Is there a gap in a chain of 4 species with biased exchange?

Each site of an infinite chain has the states |0⟩, |1⟩, |2⟩, |3⟩, and H = Σhᵢ, where hᵢ acts on 2 consecutive sites as P₁ + P₂ + P₃ + P₄ + P₅ + (1/2)P₆, with orthogonal projectors on
P₁: |01⟩ − 3|10⟩
P₂: |02⟩ − 2|20⟩
P₃: |03⟩ − 3|30⟩
P₄: |12⟩ − 2|21⟩
P₅: 2|23⟩ − 3|32⟩
P₆: the span of |22⟩, |33⟩
Bound Δ, the infimum of the positive spectrum over all finite defects and domain walls between zero-energy states.

All bounds are rounded outwards (lower ones down, upper ones up). The percentage width comes from the printed bounds, as does the factor after “at least”, which is rounded down.

The moves conserve the counts N(1), N(2) and N(3). Up to period 3, the repeating patterns on which no term acts are 0, 1, 13 and 113.

Upper bounds. H maps a finite defect in such patterns only to other shapes and positions of it, and any positive level among these is at least Δ (z is the Bloch phase per step, tried at ±1). A search of hundreds of defects for low levels gave these examples:
- …000 1 000… only hops, in steps of 1. On it 10H = 10 − 3z − 3z⁻¹. At z = 1 this is 2/5.
- …000 2 000… only hops, in steps of 1. On it 5H = 5 − 2z − 2z⁻¹. At z = 1 this is 1/5.
- …1313 2 1313… and …3131 2 3131… form a closed class, which travels in steps of 2. On it 65H = [[97,−30−26z⁻¹], [−30−26z,33]]. At z = 1 the lowest level is (65 − 8√65)/65 ≤ 0.00772213.

On 3 sites, h₁+h₂ splits the strings on which it acts into connected classes. Those with the lowest nonzero levels are:
002 020 200 (and 1 more with this spectrum): [[1,−2,0], [−2,5,−2], [0,−2,4]]/5, eigenvalues 0, 3/5, 7/5
012 021 102 120 201 210: [[3,−4,−3,0,0,0], [−4,10,0,0,−4,0], [−3,0,11,−4,0,0], [0,0,−4,10,0,−4], [0,−4,0,0,9,−3], [0,0,0,−4,−3,17]]/10, eigenvalues 0, 3/5 (×2), 7/5 (×2), 2
022 202 220 (and 1 more with this spectrum): [[7,−4,0], [−4,10,−4], [0,−4,13]]/10, characteristic polynomial (x − 1)(100x² − 200x + 59), eigenvalues (10 − √41)/10, 1, (10 + √41)/10
033 303 330: [[6,−3,0], [−3,10,−3], [0,−3,14]]/10, characteristic polynomial (x − 1)(50x² − 100x + 33), eigenvalues (10 − √34)/10, 1, (10 + √34)/10
133 (and 1 more with this spectrum): 1/2
223 232 322 (and 1 more with this spectrum): [[21,−12,0], [−12,26,−12], [0,−12,31]]/26, characteristic polynomial (x − 1)(676x² − 1352x + 363), eigenvalues (26 − √313)/26, 1, (26 + √313)/26
231 312 321: [[20,0,−30], [0,13,−26], [−30,−26,97]]/65, characteristic polynomial x(65x² − 130x + 29), eigenvalues 0, (65 − 6√65)/65, (65 + 6√65)/65

Lower bounds. Let εₘ be the least nonzero level of m consecutive terms with open ends. Terms more than 1 apart commute, so their products are ≥ 0, and ‖h‖ ≤ 1. Squaring the block and adding its translates, as Knabe did, then gives Δ ≥ (mεₘ − 1)/(m − 1), which no length below makes positive. More flexibly, a semidefinite program makes Σᵢⱼhᵢhⱼ/(m − |i − j|) − γΣhᵢ/m + Y⊗1 − 1⊗Y ≥ 0 on the block, where Y acts on the excited states of m − 1 terms, within each class of strings that they connect. Over all translates Y cancels and only distant products are missing, so H² ≥ γH and Δ ≥ γ.
m | largest matrix | εₘ ≥ | in the class of | unknowns in Y | γ | seconds
2 | 6 | 0.2557 | 231 | 7 | fails (≈ −0.040) | 0.04
3 | 12 | 0.1551 | 2311 | 91 | 0.00772211 | 0.3
4 | 30 | 0.1214 | 23131 | – | not run | 0.1
5 | 90 | 0.0749 | 231311 | – | not run | 0.3

What mattered at m = 3. Each version of that inequality is limited by a worst block state (uncertified), whose products at distance 0, 1, … add up to about the best γ, in units of its energy. With Y = 0 it has 39, 50, 11% of its energy on successive terms, whereas Y forces equal shares.
version | % of its energy in the leading parts of h | products by distance | γ
Y = 0 | P₄: 61, P₅: 39 | 1.000, −1.267, ≈0 | none
no products beyond distance 1 | P₄: 37, P₅: 36, P₆: 27 | 0.864, −0.870 | none
full | P₄: 50, P₅: 50 | 1.0000, −0.9923, ≈0 | 0.00772211

So 0.00772211 ≤ Δ ≤ 0.00772213, a width of under 0.001% of the upper bound. The level ε₅ exceeds Δ by a factor of at least 9.6.